The order of the levels of the cosh potential

In the continuum in three dimensions, H = −∇² + V(r) (ħ = 1, mass ½), with V(r) = 50 cosh(r). A level's label starts with its number of radial nodes plus one. In what order do the lowest levels come, and how short a proof does each step have?

Bounds are rounded outwards (lower ones down, upper ones up), and each staircase's heights away from the curve that it bounds, sometimes with an extra margin. Gaps between levels come from the printed numbers.

At a fixed energy ε, the reduced radial function obeys w″ = Qw, with Q = ℓ(ℓ + 1)/r² + (V − ε). By Sturm's theorem its zeros count the sector's levels below ε, and raising Q can only remove zeros. So a staircase above Q can prove that one level is below ε, and a staircase below Q that the next is above. The table lists consecutive levels from a validated integration, with the running number of states, not counting spin. It then gives the uncertified kinetic energy, the gap to the next level, between the middles of their intervals and relative to the lower one's kinetic energy, a separating ε, and the fewest steps found for the two staircases, with at most 60 each and round radii.

level | E between | states | ⟨T⟩ | gap | ε | steps
1s | 65.305 and 65.306 | 1 | 7.80 | 133% | 71 | 4 + 3
1p | 75.70 and 75.71 | 4 | 13.2 | 80% | 81 | 8 + 3
1d | 86.262 and 86.263 | 9 | 18.7 | 1.3% | – | none found
2s | 86.498 and 86.499 | 10 | 19.0 | 55% | 92 | 6 + 3
1f | 96.966 and 96.967 | 17 | 24.4 | 1.6% | – | none found
2p | 97.355 and 97.356 | 20 | 24.8 | 42% | 103 | 12 + 4
1g | 107.817 and 107.818 | 29 | 30.2 | 1.8% | – | none found
2d | 108.354 and 108.355 | 34 | 30.8 | 0.75% | – | none found
3s | 108.584 and 108.585 | 35 | 31.0 | – | – | –

Three of these pairs of staircases are written out below. On a step of height ±k², let a be k times its length. Then y = w′/w becomes k(y + k tanh a)/(k + y tanh a) for +k², and k(y − k tan a)/(k + y tan a) for −k². w starts at zero, and the last step adds a zero if it's entered with y < −k. A wall is an infinitely high step, which starts w at zero or ends the count. Each row gives the radius where a step ends, its height (proved in interval arithmetic), a, the new y and the zeros so far. The proof itself uses unrounded a and y.

For 1p < 81, Q = 2/r² − 81 + 50 cosh(r), and a staircase above Q must give at least one zero:
r | height | a | y | zeros
0.14 | wall | – | ∞ | 0
0.26 | 71.6 | 1.015 | 11.02 | 0
0.38 | 0.3 | 0.06573 | 4.764 | 0
0.73 | −13.3 | 1.276 | −1.368 | 0
0.87 | −8.2 | 0.4009 | −3.238 | 0
1.05 | 1.1 | 0.1888 | −7.176 | 0
1.5 | 37.6 | 2.759 | 6.793 | 1
∞ | wall | – | – | 1

For 1d > 81, Q = 6/r² − 81 + 50 cosh(r), and a staircase below Q must give no zeros:
r | height | a | y | zeros
0.38 | 14.2 | 1.432 | 4.224 | 0
1.05 | −6.02 | 1.644 | −1.676 | 0
∞ | 4.63 | – | k ≈ 2.152 | 0

For 2s < 92, Q = 50 cosh(r) − 92, and a staircase above Q must give at least two zeros:
r | height | a | y | zeros
0.41 | −37.7 | 2.517 | −8.525 | 0
0.84 | −23.2 | 2.071 | 0.06710 | 1
1 | −14.8 | 0.6155 | −2.621 | 1
1.2 | −1.4 | 0.2366 | −6.240 | 1
1.55 | 31.1 | 1.952 | 11.83 | 2
∞ | wall | – | – | 2

For 1f > 92, Q = 12/r² − 92 + 50 cosh(r), and a staircase below Q must give no zeros:
r | height | a | y | zeros
0.49 | 14.1 | 1.840 | 3.949 | 0
1.2 | −6.4 | 1.796 | −2.579 | 0
∞ | 6.86 | – | k ≈ 2.619 | 0

For 2p < 103, Q = 2/r² − 103 + 50 cosh(r), and a staircase above Q must give at least two zeros:
r | height | a | y | zeros
0.11 | wall | – | ∞ | 0
0.205 | 112.6 | 1.008 | 13.87 | 0
0.295 | −4.3 | 0.1866 | 5.956 | 0
0.4 | −27.8 | 0.5536 | 1.588 | 0
0.68 | −36.4 | 1.689 | −43.15 | 0
0.96 | −25.9 | 1.425 | 1.371 | 1
1.05 | −20.9 | 0.4114 | −0.5513 | 1
1.15 | −14.6 | 0.3821 | −2.215 | 1
1.25 | −7.2 | 0.2683 | −3.820 | 1
1.4 | 5.6 | 0.3550 | −6.699 | 1
1.7 | 39.2 | 1.878 | 34.25 | 2
∞ | wall | – | – | 2

For 1g > 103, Q = 20/r² − 103 + 50 cosh(r), and a staircase below Q must give no zeros:
r | height | a | y | zeros
0.59 | 13.41 | 2.161 | 3.761 | 0
1.2 | −6.68 | 1.577 | −1.798 | 0
1.4 | 1.42 | 0.2383 | −2.349 | 0
∞ | 14.74 | – | k ≈ 3.839 | 0